Casimir bounds for spins 3/2 on a centred wheel with 8 spokes

All 9 sites have spin s = 3/2. H = Σ J Sᵢ·Sⱼ over 16 bonds:
J = 2 on 1–2, 1–8, 2–3, 3–4, 4–5, 5–6, 6–7, 7–8
J = 1 on 1–9, 2–9, 3–9, 4–9, 5–9, 6–9, 7–9, 8–9
Bound E₀, the lowest of its 262,144 energies, by splitting H into solvable pieces.

Bounds are rounded outwards (lower ones down, upper ones up). Gaps, the slack and its shares come from the printed numbers.

If H is a sum of pieces, E₀ is at least the sum of their lowest eigenvalues. S(A) sums the spins on the sites A, so S(A)² = Σ s(s+1) + 2Σ Sᵢ·Sⱼ. Two such spins of sizes a and b, coupled to c (written a ⊗ b → c), have S(A)·S(B) = [c(c+1) − a(a+1) − b(b+1)]/2. Images are under the 16 symmetries generated by (2 8)(3 7)(4 6) and (1 2 3 4 5 6 7 8).

Minimizing each bond, E₀ ≥ −8×2×(3/2)×(3/2 + 1) − 8×(3/2)×(3/2 + 1) = −90. That would need S₉·S(1…8) = −8×3.75 = −30, below its minimum −19.5.

A star is a site with some of its neighbours. A linear program shares the couplings among stars:
  S₁·S(2,8,9) ≥ −(3/2)×(9/2 + 1) = −8.25 [8 images]
Pairs in several pieces get their full J: 2×1 = 2 on 1–2 (and pairs equivalent by symmetry). So E₀ ≥ −8×8.25 = −66. No weights do better: ⟨Sᵢ·Sⱼ⟩ = −3 on 1–2, 1–8, 2–3, 3–4, 4–5, 5–6, 6–7, 7–8; −2.25 on 1–9, 2–9, 3–9, 4–9, 5–9, 6–9, 7–9, 8–9 obeys all such inequalities at this energy. But it makes S(1,2,9)² = 11.25 + 2×(−3 − 2×2.25) = −3.75, below its minimum 0.75.

Adding triangles:
  0.75 S₁·S(2,8) ≥ −0.75×(3/2)×(3 + 1) = −4.5 [8 images]
  0.25 S(1,2,9)² ≥ 0.25×(1/2)×(3/2) = 0.1875 [8 images]
Pairs in several pieces get their full J: 2×0.75 + 0.5 = 2 on 1–2; 2×0.5 = 1 on 1–9 (and pairs equivalent by symmetry). Subtract the squares' s(s+1) terms, 6×3.75 = 22.5. So E₀ ≥ −8×4.5 + 8×0.1875 − 22.5 = −57. Bicliques such as S(1,3)·S(2,9) gain nothing.

S(A)², S(B)² and S(A)·S(B) commute, so mixed pieces are solvable too, bonded or not:
  (1/5) S(1,2,3)·S(4,8,9) + (11/50) S(1,2,3)² + (7/200) S(4,8,9)² is least at 3/2 ⊗ 7/2 → 2: (1/5)×(−27/4) + (11/50)×(15/4) + (7/200)×(63/4) = 21/800 [8 images]
  −(3/50) S(1,2,3)·S(5,6,7) + (1/40) S(1,2,3)² + (1/40) S(5,6,7)² is least at 9/2 ⊗ 9/2 → 9: −(3/50)×(81/4) + (1/40)×(99/4) + (1/40)×(99/4) = 9/400 [4 images]
  −(7/50) S(1,3)·S(5,6,7) + (1/100) S(1,3)² + (17/200) S(5,6,7)² is least at 3 ⊗ 3/2 → 9/2: −(7/50)×(9/2) + (1/100)×12 + (17/200)×(15/4) = −153/800 [8 images]
  (7/50) S₁·S(2,8,9) + (3/100) S(2,8,9)² is least at 3/2 ⊗ 7/2 → 2: (7/50)×(−27/4) + (3/100)×(63/4) = −189/400 [8 images]
  −(4/5) S(1,5)·S(3,7) + (3/10) S(1,5)² + (3/10) S(3,7)² is least at 3 ⊗ 3 → 6: −(4/5)×9 + (3/10)×12 + (3/10)×12 = 0 [2 images]
Pairs in several pieces get their full J: 2×11/25 + 2×1/5 + 2×17/100 + 2×7/50 + 2×1/20 = 2 on 1–2; 11/25 + 2×1/5 + 17/100 + 3/50 + 1/20 + 1/50 − 3/50 − 2×7/50 − 4/5 = 0 on 1–3; 2×1/5 − 2×3/50 − 2×7/50 = 0 on 1–4; 3/5 + 2×7/100 − 3×3/50 − 4×7/50 = 0 on 1–5; 3×1/5 + 7/50 + 2×7/100 + 2×3/50 = 1 on 1–9 (and pairs equivalent by symmetry). Subtract the squares' s(s+1) terms, (301/25)×(15/4) = 903/20. So E₀ ≥ 8×21/800 + 4×9/400 − 8×153/800 − 8×189/400 − 903/20 = −1254/25.

Any state's mean energy bounds E₀ from above. A collinear state with 2, 4, 6, 8 down frustrates 1–9, 3–9, 5–9, 7–9 and gives −8×4.5 − 4×2.25 + 4×2.25 = −36. In a coupled state Sᵢ acts as gᵢS(A) (projection theorem), with g = 1 at first. Joining A to B adds the energy K times the product S(A)·S(B), where K = Σ J gᵢgⱼ over the bonds between them:
  Align S(1,7) to 3: g = 1/2.
  Align S(4,6) to 3: g = 1/2.
  S(4,6) with S₅, 3 ⊗ 3/2 → 3/2: product (3.75 − 12 − 3.75)/2 = −6, K = 2×2×(1/2) = 2, energy −12; g scales by (12 − 6)/3.75 = 8/5 and −3/5.
  S₂ with S(4,5,6), 3/2 ⊗ 3/2 → 3: product (12 − 3.75 − 3.75)/2 = 2.25, K = 0, energy 0; g scales by 1/2 and 1/2.
  S(2,4,5,6) with S₃, 3 ⊗ 3/2 → 3/2: product (3.75 − 12 − 3.75)/2 = −6, K = 2×(1/2) + 2×(2/5) = 1.8, energy −10.8; g scales by (12 − 6)/3.75 = 8/5 and −3/5.
  S(2…6) with S₈, 3/2 ⊗ 3/2 → 3: product (12 − 3.75 − 3.75)/2 = 2.25, K = 0, energy 0; g scales by 1/2 and 1/2.
  S(1,7) with S(2…6,8), 3 ⊗ 3 → 1: product (2 − 12 − 12)/2 = −11, K = 2×(2/5)×(1/2) + 2×2×(1/2)×(1/2) + 2×(8/25)×(1/2) = 1.72, energy −18.92; g scales by 1/2 and 1/2.
  S(1…8) with S₉, 1 ⊗ 3/2 → 1/2: product (0.75 − 2 − 3.75)/2 = −2.5, K = 3×1×(1/4) + 1×(1/5) + 1×(−3/20) + 2×1×(4/25) + 1×(−3/25) = 1, energy −2.5.
So E₀ ≤ −12 − 10.8 − 18.92 − 2.5 = −44.22, with S = 1/2.

method | certified E₀ | relative gap to −47.242
16 bonds | ≥ −90.000 | 91%
+ 279 stars | ≥ −66.000 | 40%
+ 8 triangles | ≥ −57.000 | 21%
+ 8 bicliques | ≥ −57.000 | 21%
30 pieces as above | ≥ −50.160 | 6.2%
best mixed pieces found (<0.1 s) | ≥ −50.052 | 5.9%
SDP, ⟨O†O⟩ ≥ 0 for O linear in the spins (5 moments, <0.1 s) | ≥ −61.876 | 31%
SDP, O quadratic (64 moments, <0.1 s) | ≥ −47.957 | 1.5%
collinear | ≤ −36.000 | 24%
coupled | ≤ −44.220 | 6.4%
matrix-product state (80 multiplets kept, S = 1/2, 0.8 s) | ≤ −47.242 | 0

Uncertified ⟨Sᵢ·Sⱼ⟩, averaged over images, in the matrix-product state (coupled state in brackets): −2.80 (−2.61) on 1–2, −0.31 (−0.31) on 1–9. The last split's slack, −47.242 + 50.16 = 2.918, divides among its pieces by how far their means in that state (from unrounded correlations) exceed their minima:
piece | mean | minimum | share with images
−0.14 S(1,3)·S(5,6,7) + 0.01 S(1,3)² + 0.085 S(5,6,7)² | −0.077 | −153/800 | 31%
0.2 S(1,2,3)·S(4,8,9) + 0.22 S(1,2,3)² + 0.035 S(4,8,9)² | 0.122 | 21/800 | 26%
0.14 S₁·S(2,8,9) + 0.03 S(2,8,9)² | −0.408 | −0.4725 | 18%
−0.8 S(1,5)·S(3,7) + 0.3 S(1,5)² + 0.3 S(3,7)² | 0.243 | 0 | 17%
−0.06 S(1,2,3)·S(5,6,7) + 0.025 S(1,2,3)² + 0.025 S(5,6,7)² | 0.083 | 0.0225 | 8%